Uncertainty principles compared for a three-term power-law potential on the half-line

(a) A particle on the half-line x > 0, with ψ(0) = 0, has H = −d²/dx² + V with V = 4x³ − x + 2/x² (ħ²/2m = 1). E₀ is its lowest energy. Find which inequalities for the kinetic energy T bound E₀, and how well.
(b) As in (a), with V = 4x³ − 4x + 2/x².

Bounds are rounded outwards (lower ones down, upper ones up). Gaps and percentages come from the rounded numbers as printed.

(a) Writing ψ = xf(x) makes f a radial function in 3 dimensions, with ∇²f = f″ + 2f′/x and weight x².

The radial field x^q has divergence (q + 2)x^(q − 1), so Cauchy–Schwarz gives 4T⟨x^(2q)⟩ ≥ (q + 2)²⟨x^(q − 1)⟩². The power means ⟨x^k⟩^(1/k) grow with k.

Hardy, q = −1. T ≥ (1/4)⟨1/x²⟩, so H ≥ U = 4x³ − x + 9/(4x²), and
  x²(U − 47/10) = 4x⁵ − x³ − 47x²/10 + 9/4 = (x − 5/6)²(4x³ + 20x²/3 + 22x/3 + 1441/870) + (968/783)(x − 83/88)² ≥ 0
gives E₀ ≥ 47/10 = 4.7.

Coulomb, q = 0. With s = 1/⟨1/x⟩, T ≥ 1/s². But ⟨x⟩ ≥ s points the wrong way for −x, so the minimum of 4s³ − s + 3/s², about 5.717, is not shown to be a bound.

Heisenberg, q = 1. With s = √⟨x²⟩, T ≥ 9/(4s²), while ⟨x³⟩ ≥ s³, ⟨x⟩ ≤ s and ⟨1/x²⟩ ≥ 1/s². So ⟨H⟩ ≥ F = 4s³ − s + 17/(4s²), and
  s²(F − 57/8) = 4s⁵ − s³ − 57s²/8 + 17/4 = (s − 19/20)²(4s³ + 38s²/5 + 983s/100 + 4693/1000) + 361s/8000 + 5827/400000 ≥ 0
gives E₀ ≥ 57/8 > 7.12.

Upper bound. The mean energy of any trial state is at least E₀. The state f = x e^(−a²x²/2) has ⟨xⁿ⁺²⟩/⟨xⁿ⟩ = (n + 5)/(2a²) and ⟨x⟩ = 8/(3√π·a), and kinetic energy 7a²/6. So ⟨H⟩ = 7a²/6 + 32/(√π·a³) − 8/(3√π·a) + 4a²/3, which has a minimum near a = 1.59, and a = 8/5 gives E₀ ≤ 224/75 + 125/(16√π) − 5/(3√π) + 256/75 < 9.87.

So 7.12 ≤ E₀ ≤ 9.87, a gap of 50% of the zero-point energy (5.47). Numerically (uncertified) E₀ ≈ 9.833. On the same scale the lower bounds 4.70 and 7.12 miss it by 94% and 50%, and the upper by 0.68%.

(b) Hardy, q = −1. T ≥ (1/4)⟨1/x²⟩, so H ≥ U = 4x³ − 4x + 9/(4x²), and
  x²(U − 31/15) = 4x⁵ − 4x³ − 31x²/15 + 9/4 = x(x − 11/12)²(4x² + 22x/3 + 73/12) + (1579/540)(x − 7/8)² + 47x/8640 + 389/34560 ≥ 0
gives E₀ ≥ 31/15 > 2.066.

Coulomb, q = 0. With s = 1/⟨1/x⟩, T ≥ 1/s². But ⟨x⟩ ≥ s points the wrong way for −4x, so the minimum of 4s³ − 4s + 3/s², about 2.953, is not shown to be a bound.

Heisenberg, q = 1. With s = √⟨x²⟩, T ≥ 9/(4s²), while ⟨x³⟩ ≥ s³, ⟨x⟩ ≤ s and ⟨1/x²⟩ ≥ 1/s². So ⟨H⟩ ≥ F = 4s³ − 4s + 17/(4s²), and
  s²(F − 21/5) = 4s⁵ − 4s³ − 21s²/5 + 17/4 = (s − 1)²(4s³ + 8s² + 8s + 3) + (4/5)(s − 5/4)² ≥ 0
gives E₀ ≥ 21/5 = 4.2.

Upper bound. The state f = x e^(−a²x²/2) has ⟨xⁿ⁺²⟩/⟨xⁿ⟩ = (n + 5)/(2a²) and ⟨x⟩ = 8/(3√π·a), and kinetic energy 7a²/6. So ⟨H⟩ = 7a²/6 + 32/(√π·a³) − 32/(3√π·a) + 4a²/3, which has a minimum near a = 1.52, and a = 3/2 gives E₀ ≤ 21/8 + 256/(27√π) − 64/(9√π) + 3 = 45/8 + 64/(27√π) < 6.963.

So 4.200 ≤ E₀ ≤ 6.963, a gap of 54% of the zero-point energy (5.11). Numerically (uncertified) E₀ ≈ 6.8949. On the same scale the lower bounds 2.066 and 4.200 miss it by 94% and 53%, and the upper by 1.3%.